One electron on the bare nuclei of C₆H₈ (SMILES C=C/C=C\C=C)

The 14 nuclei of C₆H₈ are fixed by this idealized Z-matrix, in bohr and degrees:
C1
C2 C1 2.55
C3 C2 2.75 C1 123
C4 C3 2.55 C2 127 C1 180
C5 C4 2.75 C3 127 C2 0
C6 C5 2.55 C4 123 C3 180
H7 C1 2.05 C2 120 C3 180
H8 C1 2.05 C2 122 C3 0
H9 C2 2.05 C1 118 H7 0
H10 C3 2.05 C2 116 C1 0
H11 C4 2.05 C3 117 C2 180
H12 C5 2.05 C4 119 C3 0
H13 C6 2.05 C5 122 C4 0
H14 C6 2.05 C5 120 C4 180
One nonrelativistic electron in ℝ³ has H = −½Δ − Σ Zᵢ/rᵢ in atomic units. We enclose the deepest levels of this ion, C₆H₈⁴³⁺.

Bounds are rounded outwards (lower ones down, upper ones up). Percentages come from the printed numbers.

Near a nucleus Z, the other 13 attract by Φ + U₁ + U₂ + …, where the multipole Uₗ has the angular mean square (Mₗrˡ)²/(2l+1), so M₁ is the field. Its 1s level should be near e = −Z²/2 − Φ. Distances are shown rounded, but all sums use them unrounded.
C1 and C6: Φ = 6/2.55 + 6/4.66 + 6/7.04 + 6/8.41 + 6/10.9 + 2×1/2.05 + 1/3.95 + 1/5.05 + 1/8.59 + 1/7.84 + 1/12.0 + 1/12.2 ≈ 7.590, so e ≈ −25.590. The fields at C1, 0.92 from C2, 0.28 from C3, 0.24 from H7, 0.24 from H8 and 9 more, combine to M₁ = 1.30; M₂ = 0.455 and M₃ = 0.214.
C2 and C5: Φ = 6/2.55 + 6/2.75 + 6/4.74 + 6/5.86 + 6/8.41 + 1/3.99 + 1/4.03 + 1/2.05 + 1/4.09 + 1/6.52 + 1/5.36 + 1/9.57 + 1/9.67 ≈ 9.316, so e ≈ −27.316. The fields at C2, 0.92 from C1, 0.79 from C3, 0.27 from C4, 0.24 from H9 and 9 more, combine to M₁ = 0.685; M₂ = 0.548 and M₃ = 0.241.
C3 and C4: Φ = 6/4.66 + 6/2.75 + 6/2.55 + 6/4.74 + 6/7.04 + 1/6.51 + 1/5.17 + 1/4.15 + 1/2.05 + 1/3.93 + 1/5.28 + 1/7.71 + 1/8.73 ≈ 9.703, so e ≈ −27.703. The fields at C3, 0.92 from C4, 0.79 from C2, 0.28 from C1, 0.27 from C5 and 9 more, combine to M₁ = 0.912; M₂ = 0.568 and M₃ = 0.244.

Cutting space into disjoint balls and their exterior, with Neumann conditions, lowers every level. For a nucleus alone in a ball of radius d, the slopes of hydrogen's regular s and p solutions at Zd give floors, in units of Z²: C (d = 0.9) has its first two levels above −0.504×36 and −0.183×36; H (d = 0.6) has no level under −2.557. In C3's ball the others attract by at most Σ Z/(distance − 0.9) ≈ 6/3.76 + 6/1.85 + 6/1.65 + 6/3.84 + 6/6.14 + 1/5.61 + 1/4.27 + 1/3.25 + 1/1.15 + 1/3.03 + 1/4.38 + 1/6.81 + 1/7.83, which rounds up to 13.5. The exterior's potential is harmonic, so it is lowest on some ball's surface. For each ball, here are that attraction, the floors under its first two levels, and the floor under the potential on its surface.
ball | others | first | second | surface
C1, C6 | 10.4 | −28.6 | −17.0 | −17.1
C2, C5 | 13.0 | −31.2 | −19.6 | −19.7
C3, C4 | 13.5 | −31.7 | −20.1 | −20.2
H9 (the worst H) | 12.3 | −14.9 | – | −14.0
So at most 6 levels lie under ρ = −20.2, set by C3's surface, and the ground energy is at least −31.7, against −968 for the united atom.

With that count, Temple's lower bound lies about σ²/(−20.2 − e) under the energy of a trial function with variance σ². A plain 1s has σ² ≈ M₁²/Z² + 9M₂²/2Z⁴ + 45M₃²/Z⁶. The factor 1 + Σ Uₗ(1/(lZ²) + r/((l+1)Z)), over l ≤ L, cancels those multipoles and gains about 9M₁²/4Z⁴ + 15M₂²/2Z⁶ + 525M₃²/8Z⁸.
C1 and C6: σ² ≈ 1.30²/36 + 0.455²/288 + 0.214²/1037 ≈ 0.048, and with every remainder bounded it is at most 0.049, costing 0.049/5.39 = 0.0091. Polarizing gains 0.0029 + 3.3×10⁻⁵ + 1.8×10⁻⁶, and leaves σ² ≤ 0.0012, 0.00017, 0.00010 for L = 1, 2, 3.
C2 and C5: σ² ≈ 0.685²/36 + 0.548²/288 + 0.241²/1037 ≈ 0.014, and with every remainder bounded it is at most 0.015, costing 0.015/7.12 = 0.0021. Polarizing gains 0.00081 + 4.8×10⁻⁵ + 2.3×10⁻⁶, and leaves σ² ≤ 0.0012, 8.7×10⁻⁵, 1.6×10⁻⁵ for L = 1, 2, 3.
C3 and C4: σ² ≈ 0.912²/36 + 0.568²/288 + 0.244²/1037 ≈ 0.024, and with every remainder bounded it is at most 0.025, costing 0.025/7.50 = 0.0033. Polarizing gains 0.0014 + 5.2×10⁻⁵ + 2.3×10⁻⁶, and leaves σ² ≤ 0.0013, 0.00011, 2.9×10⁻⁵ for L = 1, 2, 3.

Lehmann's method treats the 6 functions together: if (H−λ)(H−ρ) is negative on the span of m of them, m levels lie between λ and ρ. Terms between sites are bounded by Cauchy–Schwarz. This and Ritz's upper bounds take 0.9 s of interval arithmetic. The table has each level's enclosure without polarization, its widths before rounding as L grows, and the best enclosure.
level | near | L=0 | widths at L=1, 2, 3 | best | width/Φ
1 | C3/C4 | [−27.7074, −27.7029] | 0.001, 0.001, 0.0009 | [−27.7055, −27.7044] | 0.01%
2 | C3/C4 | [−27.7063, −27.7018] | 0.001, 0.001, 0.0009 | [−27.7045, −27.7035] | 0.01%
3 | C2/C5 | [−27.3179, −27.3158] | 0.0002, 1×10⁻⁵, 3×10⁻⁶ | [−27.316746, −27.316741] | 5×10⁻⁵%
4 | C2/C5 | [−27.3179, −27.3158] | 0.0002, 1×10⁻⁵, 3×10⁻⁶ | [−27.316746, −27.316741] | 5×10⁻⁵%
5 | C1/C6 | [−25.5992, −25.5901] | 0.0002, 3×10⁻⁵, 2×10⁻⁵ | [−25.59321, −25.59318] | 0.0004%
6 | C1/C6 | [−25.5992, −25.5901] | 0.0002, 3×10⁻⁵, 2×10⁻⁵ | [−25.59321, −25.59318] | 0.0004%

C3 and C4, 2.55 apart, have an element of H − e of at most 0.0010 between their functions, which limits the widths more than σ² does. Levels 1 and 2 aren't resolved, and differ by at most 0.0020. The C levels spread over at least 2.11, from C3/C4 up to C1/C6. The balls' −31.7 was 14% too low.